13 repelling beads joined by 14 springs

Classical beads a to m move in three dimensions. Each of the springs ab, bc, be, cd, ce, cg, ef, gh, hi, hj, hl, jk, jl, lm has the energy r²/2, and each of the 78 pairs of beads adds 1/r², r being their distance. Springs can cross. Enclose the lowest energy E₀.

Bounds are rounded outwards (lower ones down, upper ones up), the best c down, and energies in other dimensions up. Unless stated otherwise, gaps come from the printed bounds.

For any w > 0, 1/r² ≥ m(w) − wr²/2 with m = √(2w), and equality at w = 2/r⁴. Giving each pair a weight w leaves Σ m(w) plus a quadratic form in the positions, with the matrix Ω = L − L(w), where L is the springs' graph Laplacian and L(w) that of the weights. So Ω ⪰ 0 proves E₀ ≥ Σ m(w).

Equal weights. The degrees are 1, 3, 4, 1, 3, 1, 2, 4, 1, 3, 1, 3, 1, and det(λ − L) = λ(λ² − 5λ + 3)²(λ⁴ − 8λ³ + 17λ² − 10λ + 1)(λ⁴ − 10λ³ + 31λ² − 36λ + 13). Its lowest nonzero root, 0.12504, must cover the eigenvalue 13w of L(w), so w = 0.009618 (rounded down) and E₀ ≥ 10.81.

Paths. There are 14, 19, 16, 13, 12, 4 pairs at graph distances D = 1, 2, 3, 4, 5, 6. Try w = c/D⁴. By Cauchy–Schwarz a pair's r² is at most D times the sum of r² along a shortest path, so it loads each spring there by c/D³, shared equally among such paths. The loads, divided by c, are
cg gh: 1 + 4/8 + 8/27 + 13/64 + 12/125 + 4/216 = 2.1139
bc ce hj hl: 1 + 3/8 + 3/27 + 4/64 + 5/125 + 2/216 = 1.5979
cd hi: 1 + 3/8 + 3/27 + 3/64 + 2/125 = 1.549
ab ef jk lm: 1 + 2/8 + 3/27 + 1/64 + 3/125 + 2/216 = 1.41
be jl: 1 + 2/8 + 1/27 = 1.287
Loads up to 1 keep Ω ⪰ 0, so c ≈ 0.4731. The unrounded c gives m ≈ 0.9727, 0.2432, 0.1081, 0.0608, 0.0389, 0.0270 and E₀ ≥ 21.33. Testing Ω directly allows c = 0.5718, for 23.45.

Free weights. E is convex in the Gram matrix of the beads, so its minimum in 12 dimensions is easy to find, and its unrounded distances give the best w, here rounded down.
pairs | D | r | w | m | r in 3D
ab ef jk lm | 1 | 1.306 | 0.686 | 1.1713 | 1.31
bc ce hj hl | 1 | 1.368 | 0.571 | 1.0686 | 1.37
be jl | 1 | 1.261 | 0.789 | 1.2562 | 1.26
cd hi | 1 | 1.356 | 0.591 | 1.0872 | 1.35
cg gh | 1 | 1.539 | 0.356 | 0.8438 | 1.54
ac cf hk hm | 2 | 2.618 | 0.0425 | 0.2915 | 2.62
ae bf jm kl | 2 | 2.420 | 0.0582 | 0.3412 | 2.42
bd de ij il | 2 | 2.264 | 0.076 | 0.3899 | 2.26
bg eg gj gl | 2 | 2.681 | 0.0387 | 0.2782 | 2.68
ch | 2 | 3.077 | 0.0222 | 0.2107 | 3.08
dg gi | 2 | 2.261 | 0.0765 | 0.3912 | 2.26
ad df ik im | 3 | 3.306 | 0.0167 | 0.1828 | 3.30
af km | 3 | 3.290 | 0.017 | 0.1844 | 3.29
ag fg gk gm | 3 | 3.777 | 0.00982 | 0.1401 | 3.78
bh cj cl eh | 3 | 4.159 | 0.00668 | 0.1156 | 4.16
ci dh | 3 | 3.606 | 0.0118 | 0.1536 | 3.63
ah ck cm fh | 4 | 5.149 | 0.00284 | 0.0754 | 5.15
bi dj dl ei | 4 | 4.582 | 0.00453 | 0.0952 | 4.42
bj bl ej el | 4 | 5.218 | 0.00269 | 0.0733 | 5.22–5.37
di | 4 | 4.151 | 0.00673 | 0.1160 | 4.53
ai dk dm fi | 5 | 5.509 | 0.00217 | 0.0659 | 5.29
aj al bk bm ek em fj fl | 5 | 6.158 | 0.00139 | 0.0527 | 6.10–6.43
ak am fk fm | 6 | 7.046 | 0.000811 | 0.0403 | 6.81–7.56
Ω has the diagonal 0.16, 0.762, 1.773, 0.115, 0.762, 0.16, 0.941, 1.773, 0.115, 0.762, 0.16, 0.762, 0.16, and exact elimination finds only the positive pivots 0.160, 0.147, 0.948, 0.007, 0.07, 0.001, 0.187, 0.197, 0.002, 0.489, 0.001, 0.003. So E₀ ≥ 25.898. Weights of 14 digits (0.03 s) give 25.9116, and with the best of 150 descents in 3D,
25.9116 ≤ E₀ ≤ 25.9174.

Relative to the upper bound, the gap is 58% with equal weights, 18% with paths, 9.5% with the best c and 0.022% with free weights. The relaxed optimum spans 5 dimensions (numerically), with Σx² = 79.9, 6.21, 6.21, 4.14, 3.78 along its principal axes. The trial has Σx² = 81.7, 12.4, 6.92. Of the gap, from unrounded values, 0.4% is the quadratic form Ω, and the tangents lose 99.6%, led by the rows of di (30.3%), ak (17.3%) and bi (16.9%). The best energies found in 1D (46.1145) and in 2D (26.0995) obey the same bound.